A particle in a wavy disc with the harmonics 2, 3 and 6

A hard wall follows (ρ cos t, ρ sin t), with ρ = 1 + 0.1 cos 2t + 0.1 cos 3t − 0.05 cos 6t. Bound the lowest eigenvalue λ of the continuum −∇² inside.

Bounds, including those on the sums u and v, are rounded outwards (lower ones down, upper ones up). Percentages come from the printed bounds.

The area is 1.01125π, so Faber–Krahn gives λ ≥ 5.718. In polar coordinates, these two sums solve −∇²ψ = k²ψ exactly, for k = 2.41 and 2.55:

u = J₀(2.41r) − 0.05 J₁(2.41r) cos θ + 0.28 J₂(2.41r) cos 2θ + 0.67 J₃(2.41r) cos 3θ + 0.1 J₄(2.41r) cos 4θ − 1.3 J₅(2.41r) cos 5θ − 21 J₆(2.41r) cos 6θ + 14 J₇(2.41r) cos 7θ + 190 J₈(2.41r) cos 8θ
v = J₀(2.55r) − 0.07 J₁(2.55r) cos θ + 0.31 J₂(2.55r) cos 2θ + 0.77 J₃(2.55r) cos 3θ + 0.09 J₄(2.55r) cos 4θ − 1.7 J₅(2.55r) cos 5θ − 14 J₆(2.55r) cos 6θ + 12 J₇(2.55r) cos 7θ + 120 J₈(2.55r) cos 8θ

Along the part of the wall that symmetry doesn't repeat, with each term rounded to four decimals and left out if that gives zero:

t | r | u on the wall | v on the wall
0° | 1.150 | −0.1732 − 0.0210 + 0.1332 + 0.1792 + 0.0103 − 0.0399 − 0.1562 + 0.0214 + 0.0516 = 0.0054 | −0.2363 − 0.0255 + 0.1502 + 0.2287 + 0.0111 − 0.0664 − 0.1412 + 0.0264 + 0.0499 = −0.0031
15° | 1.157 | −0.1806 − 0.0200 + 0.1156 + 0.1282 + 0.0053 − 0.0106 − 0.0058 − 0.0271 = 0.0050 | −0.2430 − 0.0241 + 0.1302 + 0.1635 + 0.0057 − 0.0177 − 0.0071 − 0.0262 = −0.0187
30° | 1.100 | −0.1204 − 0.0198 + 0.0651 − 0.0045 + 0.0285 + 0.1226 − 0.0138 − 0.0184 = 0.0393 | −0.1871 − 0.0247 + 0.0741 − 0.0048 + 0.0476 + 0.1112 − 0.0172 − 0.0179 = −0.0188
45° | 0.929 | 0.0885 − 0.0194 − 0.0802 − 0.0051 + 0.0109 + 0.0037 + 0.0101 = 0.0085 | 0.0184 − 0.0261 − 0.1049 − 0.0055 + 0.0184 + 0.0046 + 0.0099 = −0.0852
60° | 0.800 | 0.2656 − 0.0145 − 0.0471 − 0.0788 − 0.0015 − 0.0039 − 0.0205 + 0.0010 − 0.0016 = 0.0987 | 0.2009 − 0.0201 − 0.0561 − 0.1042 − 0.0016 − 0.0066 − 0.0188 + 0.0012 − 0.0016 = −0.0069
75° | 0.843 | 0.2061 − 0.0074 − 0.0872 − 0.0634 + 0.0018 − 0.0095 − 0.0026 − 0.0024 = 0.0354 | 0.1390 − 0.0102 − 0.1033 − 0.0836 + 0.0020 − 0.0161 − 0.0033 − 0.0023 = −0.0778
90° | 0.950 | 0.0612 − 0.1154 + 0.0055 + 0.0543 + 0.0120 = 0.0176 | −0.0091 − 0.1347 + 0.0060 + 0.0497 + 0.0117 = −0.0764
105° | 0.984 | 0.0173 + 0.0068 − 0.1034 + 0.0914 + 0.0031 + 0.0193 + 0.0074 − 0.0079 = 0.0340 | −0.0531 + 0.0090 − 0.1201 + 0.1189 + 0.0034 + 0.0326 + 0.0092 − 0.0077 = −0.0078
120° | 1.000 | −0.0027 + 0.0130 − 0.0606 + 0.1340 − 0.0033 + 0.0108 − 0.0724 − 0.0043 − 0.0089 = 0.0056 | −0.0729 + 0.0170 − 0.0702 + 0.1740 − 0.0035 + 0.0181 − 0.0660 − 0.0053 − 0.0087 = −0.0175
135° | 1.071 | −0.0875 + 0.0168 + 0.1097 − 0.0082 − 0.0206 − 0.0095 + 0.0300 = 0.0307 | −0.1557 + 0.0214 + 0.1414 − 0.0089 − 0.0346 − 0.0117 + 0.0291 = −0.0190
150° | 1.100 | −0.1204 + 0.0198 + 0.0651 − 0.0045 − 0.0285 + 0.1226 + 0.0138 − 0.0184 = 0.0495 | −0.1871 + 0.0247 + 0.0741 − 0.0048 − 0.0476 + 0.1112 + 0.0172 − 0.0179 = −0.0302
165° | 1.016 | −0.0224 + 0.0246 + 0.1063 − 0.0981 + 0.0034 + 0.0060 + 0.0025 − 0.0100 = 0.0123 | −0.0923 + 0.0320 + 0.1229 − 0.1271 + 0.0037 + 0.0100 + 0.0030 − 0.0098 = −0.0576
180° | 0.950 | 0.0612 + 0.0271 + 0.1154 − 0.1193 + 0.0055 + 0.0171 − 0.0543 − 0.0061 + 0.0120 = 0.0586 | −0.0091 + 0.0361 + 0.1347 − 0.1557 + 0.0060 + 0.0288 − 0.0497 − 0.0076 + 0.0117 = −0.0048

A fine grid with a bound on the second derivative proves u ≥ 0.0011 and v ≤ −0.0031 on the whole wall. As v(0) = 1, a nodal domain of v lies inside, so λ ≤ 2.55² = 6.5025. If u were negative somewhere inside, that nodal domain would have the level 2.41², and so by Faber–Krahn an area of at least 0.9957π. For r ≤ 0.15, |Jₘ(x)| ≤ (x/2)ᵐ/m! gives u ≥ J₀(0.3615) − 0.015 > 0. The remaining area 0.98875π is too small. So u is positive, and by Barta λ ≥ 2.41² = 5.8081. Linear programs for the coefficients, which must leave a margin for the gaps in the grid, give:

highest order | lower | upper | gap/upper | time
0 | 4.31 | 9.16 | 53% | 0.2 s
1 | 4.53 | 8.10 | 44% | 0.4 s
2 | 5.06 | 8.09 | 37% | 0.4 s
4 | 5.31 | 6.91 | 23% | 0.5 s
7 | 5.76 | 6.51 | 12% | 0.7 s
11 | 5.96 | 6.32 | 5.7% | 1.0 s
17 | 6.05 | 6.22 | 2.7% | 1.5 s

The best lower bound, 6.05, beats Faber–Krahn by 5.8%.